Entropy of the lattice gas with at most two particles to a bond on the bilayer trellis lattice

The infinite bilayer trellis lattice has sites A, B, C and D in each cell (x,y). The bonds are A–A(1,0), A–B, A–C, A–C(−1,0), A–C(0,−1), B–B(1,0), B–D, B–D(−1,0), B–D(0,−1), C–C(1,0), C–D, D–D(1,0) and their translates, where a bare letter means cell 0. Each site holds n = 0 to 2 particles, and cᵢⱼ is 1 if nᵢ + nⱼ > 2 and otherwise 0. The Boltzmann weight has a factor (1 − cᵢⱼ) for each bond. Z sums these weights on a box of N sites with free boundaries. Bound p = lim (ln Z)/N, the entropy per site.

Bounds are rounded outwards (lower ones down, upper ones up), and the gaps between them come from the printed numbers.

Give the states 0, 1, 2 independent probabilities (1/2, 1/2, 0) on every site, which breaks no exclusion. No state has an entropy above p, so p ≥ 0.6931.

Order the sites by y, then x, then letter, and write the weight as a product of one factor W per site, which depends on that site and on a few earlier ones, its shield. Summing over the last site turns its W into a number R(shield), and so on backwards, so each site multiplies Z by between min R and max R. Moving a positive factor from some sites in one W to their translates in another leaves p unchanged, and can make R more even. Each site is numbered 0, and its shield 1, 2, … is the first k of its list, but always includes those before the semicolon, with which it interacts.
A: C(−1,0), A(−1,0), C(0,−1); D(−1,0), C(1,−1), B(−1,0), D(0,−1), D(1,−1)
B: A, D(−1,0), B(−1,0), D(0,−1); D(1,−1), D(2,−1), C(−1,0), C(1,−1)
C: A, C(−1,0); B, C(1,−1), D(−1,0), C(2,−1), D(1,−1), D(2,−1)
D: C, B, D(−1,0); D(1,−1), D(2,−1), A, C(1,−1), C(2,−1)
States that break an exclusion within the shield cannot occur, and are left out.

With nothing moved, only the sites that interact with site 0 matter.
A: With the exclusion already obeyed on 1–2, W = (1 − c₀₁)(1 − c₀₂)(1 − c₀₃), so R(000) = 3, R(001) = R(010) = R(011) = R(100) = R(101) = R(110) = R(111) = 2, and otherwise R = 1.
B: With the exclusion already obeyed on 2–3, W = (1 − c₀₁)(1 − c₀₂)(1 − c₀₃)(1 − c₀₄), so R(0000) = 3, R(0001) = R(0010) = R(0011) = R(0100) = R(0101) = R(0110) = R(0111) = R(1000) = R(1001) = R(1010) = R(1011) = R(1100) = R(1101) = R(1110) = R(1111) = 2, and otherwise R = 1.
C: With the exclusion already obeyed on 1–2, W = (1 − c₀₁)(1 − c₀₂), so R(00) = 3, R(01) = R(10) = R(11) = 2, R(02) = R(20) = 1.
D: With the exclusion already obeyed on 2–3, W = (1 − c₀₁)(1 − c₀₂)(1 − c₀₃), so R(000) = 3, R(001) = R(010) = R(011) = R(100) = R(101) = R(110) = R(111) = 2, and otherwise R = 1.
Hence 1 × 1 × 1 × 1 ≤ e^(4p) ≤ 3 × 3 × 3 × 3, and 0.000 ≤ p ≤ 1.099.

At k = 2, move factors from 3 of B to 0 of B; 2 of B to 0 of D; 4 of B to 0 of D; 1 of B to 0 of A; 1 of C to 0 of A and 2 of C to 0 of C.
A: With the exclusion already obeyed on 1–2, W = (1 − c₀₁)(1 − c₀₂)(1 − c₀₃) · (6/7)^(n₀²) · (4/5)^(n₀²), so R(000) = 1 + 0.686 + 0.221 = 1.907, R(001) = R(010) = R(011) = R(100) = R(101) = R(110) = R(111) = 1 + 0.686 = 1.686, and otherwise R = 1.000.
B: With the exclusion already obeyed on 2–3, W = (1 − c₀₁)(1 − c₀₂)(1 − c₀₃)(1 − c₀₄) · (3/4)^(n₀ − n₂ − n₃ − n₄) · (7/6)^(n₁²). The 54 sums run from R(0002) = 1.778 to R(2022) = 5.855.
C: With the exclusion already obeyed on 1–2, W = (1 − c₀₁)(1 − c₀₂) · (5/4)^(−n₀² + n₁² + n₂²), so R(00) = 1 + 4/5 + 256/625 = 1381/625, R(01) = R(10) = 5/4 + 1 = 9/4, R(02) = R(20) = 625/256, R(11) = 25/16 + 5/4 = 45/16.
D: With the exclusion already obeyed on 2–3, W = (1 − c₀₁)(1 − c₀₂)(1 − c₀₃) · (3/4)^(2n₀), so R(000) = 1 + 9/16 + 81/256 = 481/256, R(001) = R(010) = R(011) = R(100) = R(101) = R(110) = R(111) = 1 + 9/16 = 25/16, and otherwise R = 1.
Hence, rounding outwards, 1.000 × 1.777 × 1381/625 × 1 ≤ e^(4p) ≤ 1.907 × 5.856 × 45/16 × 481/256, and 0.341 ≤ p ≤ 1.020.

Next, arbitrary moved factors are optimized for each side separately, the lower one by a local search. The upper bound is then the Markov entropy decomposition, which replaces the entropy per site by that of a site given its shield. Gaps are relative to Δ ≈ 0.700, the midpoint of the best bounds.
k | shield states | p ≥ | p ≤ | gap/Δ | time
2 | 96 | 0.695 | 0.726 | 4.4% | 0.3 s
3 | 104 | 0.695 | 0.726 | 4.4% | 0.5 s
4 | 192 | 0.695 | 0.726 | 4.4% | 0.6 s
5 | 378 | 0.696 | 0.708 | 1.7% | 0.6 s
6 | 750 | 0.6968 | 0.7068 | 1.4% | 1 s
7 | 1,596 | 0.6968 | 0.7029 | 0.87% | 7 s
8 | 3,274 | 0.6968 | 0.7024 | 0.80% | 51 s

The Bethe approximation, 0.7018, is not excluded by the bounds. At k = 5, the upper bound is 1.099 with nothing moved, 0.751 with one-site factors, 0.717 with pairs and 0.708 with triples, as with all factors.

The local distribution that attains the k = 8 upper bound has, uncertified, ⟨nᵢ⟩ = 0.487, against 0.500 in the product state. With an added weight w^(nᵢ) for each site, the bounds on p are these.
w | product state ≥ | k = 5 ≥ | k = 5 ≤
4/5 | 0.587 | 0.591 | 0.606
7/8 | 0.628 | 0.632 | 0.645
10/11 | 0.646 | 0.650 | 0.663
1 | 0.693 | 0.696 | 0.708
11/10 | 0.741 | 0.744 | 0.755
8/7 | 0.761 | 0.764 | 0.775
5/4 | 0.810 | 0.8122 | 0.8221